Pairing of 28 active electrons in shells of a spherical metal cluster: quasi-spin bounds

Above six frozen levels, the model keeps six levels (1g, 2d, 1h, 3s, 2f, 1i) at ε = 0, 1.6, 2.1, 2.2, 4.2, 4.4 (in model units), with room for Ω = 9, 5, 11, 1, 7, 13 time-reversed pairs. All 28 electrons are paired (seniority 0). With p_j pairs in level j, and S₊ = Σ S_j₊ creating a pair in any state,
H = 3.2 p₂ + 4.2 p₃ + 4.4 p₄ + 8.4 p₅ + 8.8 p₆ − G S₊S₋, G = 0.05.
Bound the lowest energy E in this sector.

Bounds are rounded outwards (lower ones down, upper ones up), and the terms that go into them to the safe side. Gaps come from the printed numbers, unless stated otherwise.

The levels are quasi-spins 9/2, 5/2, 11/2, 1/2, 7/2, 13/2, with S_j₊S_j₋ = p_j(Ω_j − p_j + 1). The Fermi sea p = (9, 5, 0, 0, 0, 0) gives E ≤ 16 − 0.05·(9·1 + 5·1) = 15.3. The total quasi-spin is ≤ 23, so its Casimir gives S₊S₋ ≤ 14·33 = 462 and E ≥ 16 − 0.05·462 = −7.1. The state φ that attains 462 fills each level to 7/23, and has energy (7/23)·239.8 − 23.1 ≤ 49.883.

Two-level pieces. Write H as a sum of five pieces, each with one step of the spectrum and a share of G, so that E is at least the sum of their minima. With q pairs above level k, a piece is tridiagonal in q, for two quasi-spins that Perron–Frobenius makes maximal.
k | piece | quasi-spins | q | lowest ≥
1 | 3.2 q − 0.021 S₊S₋ | 9/2, 37/2 | 5 to 14 | 12.0399
2 | 1 q − 0.015 S₊S₋ | 7, 16 | 0 to 14 | −0.7444
3 | 0.2 q − 0.001 S₊S₋ | 25/2, 21/2 | 0 to 14 | −0.1878
4 | 4 q − 0.0125 S₊S₋ | 13, 10 | 0 to 14 | −2.4264
5 | 0.4 q − 0.0005 S₊S₋ | 33/2, 13/2 | 0 to 13 | −0.1423
Summing all five, E ≥ 8.539.

Barta. No off-diagonal element of H is positive, so E is at least the least local energy Hψ/ψ of any ψ > 0. With the amplitude Π x_j^p_j on each placement of the 14 pairs, Hψ/ψ = Σ 2ε_j p_j − G[14 + (Σ p_j/x_j)(Σ (Ω_j − p_j) x_j)]. For x = 1, 0.409, 0.183, 0.164, 0.0908, 0.0866, the five lowest of the 4,154 fillings p and the highest are
(0, 0, 11, 1, 2, 0): 67.4 − 0.05·(14 + 88.2333·12.6248) ≥ 11.003
(0, 0, 11, 1, 1, 1): 67.8 − 0.05·(14 + 88.7675·12.629) ≥ 11.047
(0, 0, 11, 1, 0, 2): 68.2 − 0.05·(14 + 89.3016·12.6332) ≥ 11.091
(9, 0, 5, 0, 0, 0): 21 − 0.05·(14 + 36.3225·5.0684) ≥ 11.095
(9, 0, 4, 1, 0, 0): 21.2 − 0.05·(14 + 36.9555·5.0874) ≥ 11.099
(6, 0, 0, 0, 0, 8): 70.4 − 0.05·(14 + 98.3788·8.2906) ≥ 28.919
So E ≥ 11.003.

Cauchy–Schwarz. With weights w = 0.228, 0.222, 0.338, 0.035, 0.065, 0.112 of sum 1, S₊S₋ ≤ Σ S_j₊S_j₋/w_j, so H ≥ Σ f_j(p_j) with convex f_j:
f₁ = −(0.05/0.228) p(10 − p), increments −1.974, −1.535, −1.096, −0.658, …, 1.535
f₂ = 3.2 p − (0.05/0.222) p(6 − p), increments 2.074, 2.524, 2.975, 3.425, 3.876
f₃ = 4.2 p − (0.05/0.338) p(12 − p), increments 2.573, 2.869, 3.164, 3.460, …, 5.531
f₄ = 4.4 p − (0.05/0.035) p(2 − p), increments 2.971
f₅ = 8.4 p − (0.05/0.065) p(8 − p), increments 3.015, 4.554, 6.092, 7.631, 9.169, 10.708, 12.246
f₆ = 8.8 p − (0.05/0.112) p(14 − p), increments 2.996, 3.889, 4.782, 5.675, …, 13.711
The 14 smallest increments end at 2.971 (next: 2.975) and give p = (9, 2, 2, 1, 0, 0), so E ≥ −1.9737 + 4.5981 + 5.4414 + 2.9714 + 0 + 0 ≥ 11.037.

Pair vibrations (RPA). Close the lowest level, with nine pairs and energy 0. Let b = S_j₋/√Ω_j above and S_j₊/√Ω_j below. Then b†b is at most the number of excitations and [b, b†] ≤ 1, so Bogoliubov's sum of squares for true bosons, if stable, still bounds H from below. The modes solve
9/z + 5/(3.2 − z) + 11/(4.2 − z) + 1/(4.4 − z) + 7/(8.4 − z) + 13/(8.8 − z) = 1/0.05.
At z = 2.4179 the left side is at most 3.7223 + 6.3931 + 6.1725 + 0.5046 + 1.1702 + 2.0370 < 1/0.05, so this chemical potential is stable, and the root below that is ≤ 0.7525. Its shift from the closed level gives the zero-point energy, and the five extra pairs count at the chemical potential, so E ≥ 0 + 5·2.4179 − (0.7525 − 0) ≥ 11.337.

The projected BCS state (S₁₊ + 0.2 S₂₊ + 0.081 S₃₊ + 0.071 S₄₊ + 0.019 S₅₊ + 0.017 S₆₊)¹⁴|0⟩/14! has a squared norm of about 5.94×10⁻⁶, the t¹⁴ coefficient of (1 + t)⁹ (1 + 0.04 t)⁵ (1 + 0.006561 t)¹¹ (1 + 0.005041 t) (1 + 0.000361 t)⁷ (1 + 0.000289 t)¹³. It has ⟨p⟩ ≈ 8.78, 2.97, 1.92, 0.138, 0.0768, 0.114 and, from unrounded values, Σ 2ε_j⟨p_j⟩ ≤ 19.81688 and ⟨S₊S₋⟩ ≥ 124.00066, so E ≤ 19.81688 − 0.05·124.00066 ≤ 13.6169. Barta's least and greatest local energies Hψ/ψ for a converged ψ > 0 (4,154 components, 0.2 s) give 13.5743 ≤ E ≤ 13.5744, with ⟨p⟩ ≈ 8.78, 2.99, 1.90, 0.135, 0.0739, 0.119. That upper bound is a gain of 1.7256 on the sea, of which this projected state misses 2.5%.

The column G = 0.05 gives the gap from each lower bound above to 13.5744, as a share of that gain. The other two use their own gains, and retuned, unrounded bounds.
method | G = 0.0125 | G = 0.05 | G = 0.2 | time
Casimir | 22666% | 1198% | 99.6% | <1 ms
two-level pieces | 757% | 292% | 11% | 0.2 s
Barta | 791% | 149% | 8.6% | 90 ms
Cauchy–Schwarz | 959% | 147% | 27% | 0.1 s
bosons | 2.9% | 130% | 55% | 0.1 s